Effective mass along ∇y from the ground state's density, in a base-centred orthorhombic lattice with space group Cmme

In the infinite continuum, H = −∇² + (∇²√ρ)/√ρ has ground state √ρ, where

ρ = 1 + 0.4 C₁ + 0.8 C₂
C₁ = cos z
C₂ = cos x sin y sin z

The coordinates are the phases of the reciprocal basis vectors, in which ∇² = ∂x² + 1.5∂y² + 2∂z². For small k along ∇y the lowest band is φ|k|². Bound φ = m/m*, which is also a mean-field condensate's superfluid fraction at this density.

Bounds are rounded outwards (lower ones down, upper ones up). Percentages come from the printed numbers.

For periodic u, the state √ρ exp(iκ(y + u)) has energy κ²J, where J = ⟨ρ|∇(y + u)|²⟩ is a mean over the cell. The best u is exact to order κ², so φ = min J/1.5. Subdividing the cell proves 0.1 ≤ ρ ≤ 1.9, so φ ≥ 0.1. By Cauchy–Schwarz, any conserved current also gives a lower bound. A uniform one gives φ ≥ 1/⟨1/ρ⟩ ≥ 0.79, and straight streamlines (Leggett) the mean of each line's harmonic mean, φ ≥ 0.90. At fixed y, ρ averages to 1, so no u(y) improves on φ ≤ 1.

Any u has a residual r = ∇·ρ∇(y + u), and correcting it would lower J by exactly ⟨r (−∇·ρ∇)⁻¹ r⟩. Replacing ρ there by its extremes puts the minimum between J − R/0.1 and J − R/1.9, where R = ⟨r (−∇²)⁻¹ r⟩. These six waves are needed, with −∇²f = tf:

wave | t | mean square
f₁ = cos x cos y sin z | 4.5 | 1/8
f₂ = sin 2y | 6 | 1/2
f₃ = cos 2x sin 2y | 10 | 1/4
f₄ = cos x cos y sin 2z | 10.5 | 1/8
f₅ = sin 2y cos 2z | 14 | 1/4
f₆ = cos 2x sin 2y cos 2z | 18 | 1/8

∇y·∇C₁ = 0 and ∇y·∇C₂ = 1.5 f₁. So u = 0 has r = 1.2 f₁ and R = 1.2²×(1/8)/4.5 ≈ 0.04000, giving 0.733 ≤ φ ≤ 0.986, which gains nothing from below. Next vary u in f₁.

−∇·(C₁∇f₁) = (13/4) f₄
−∇·(C₂∇f₁) = (3/8) f₂ + (5/8) f₃ − (7/8) f₅ − (9/8) f₆

With coefficient c₁, J = 1.5 − 0.3 c₁ + 0.5625 c₁². Near its minimum, u = 0.27 f₁ has J ≈ 1.4600 and
r = −0.015 f₁ − 0.081 f₂ − 0.135 f₃ − 0.351 f₄ + 0.189 f₅ + 0.243 f₆.
Then R ≈ 0.00352 (its largest parts being 42% from f₄, 18% from f₅ and 16% from f₂), so 0.949 ≤ φ ≤ 0.973. The best u has the symmetry of ∇y·∇ρ, and all such waves up to a cutoff give:

symmetrized waves in u | J/1.5 ≤ | φ ≥ | φ ≤ | width/(1 − φ) | time
1 with t ≤ 4.5 | 0.974 | 0.950 | 0.973 | 77% | 0.8 ms
3 with t ≤ 8 | 0.973 | 0.952 | 0.972 | 67% | 0.7 ms
7 with t ≤ 12.5 | 0.9715 | 0.9634 | 0.9711 | 26% | 0.6 ms
17 with t ≤ 24 | 0.9706 | 0.9692 | 0.9705 | 4.4% | 0.8 ms
41 with t ≤ 42 | 0.97037 | 0.97011 | 0.97036 | 0.84% | 2 ms
92 with t ≤ 72 | 0.970327 | 0.970294 | 0.970325 | 0.10% | 2 ms
207 with t ≤ 124.5 | 0.9703211 | 0.9703188 | 0.9703210 | 0.0074% | 5 ms
456 with t ≤ 210.5 | 0.97032060 | 0.97032046 | 0.97032059 | 0.00044% | 13 ms

So 1.03058722 ≤ m*/m ≤ 1.03058736. Second order in ρ − 1 gives 1 − 0.04000/1.5, which is provably too high, by about 10% of 1 − φ. Along ∇x, φ lies in [0.9804, 0.9805], so that direction is lighter. Along ∇z, φ lies in [0.8699, 0.8700], so that direction is heavier.

Changing the modulation gives:

ρ | second order | certified φ
1 + 0.2 C₁ + 0.4 C₂ | 0.9933 | [0.9931, 0.9932]
1 + 0.8 C₂ | 0.9733 | [0.9716, 0.9717]
1 + 0.4 C₁ | 1 | 1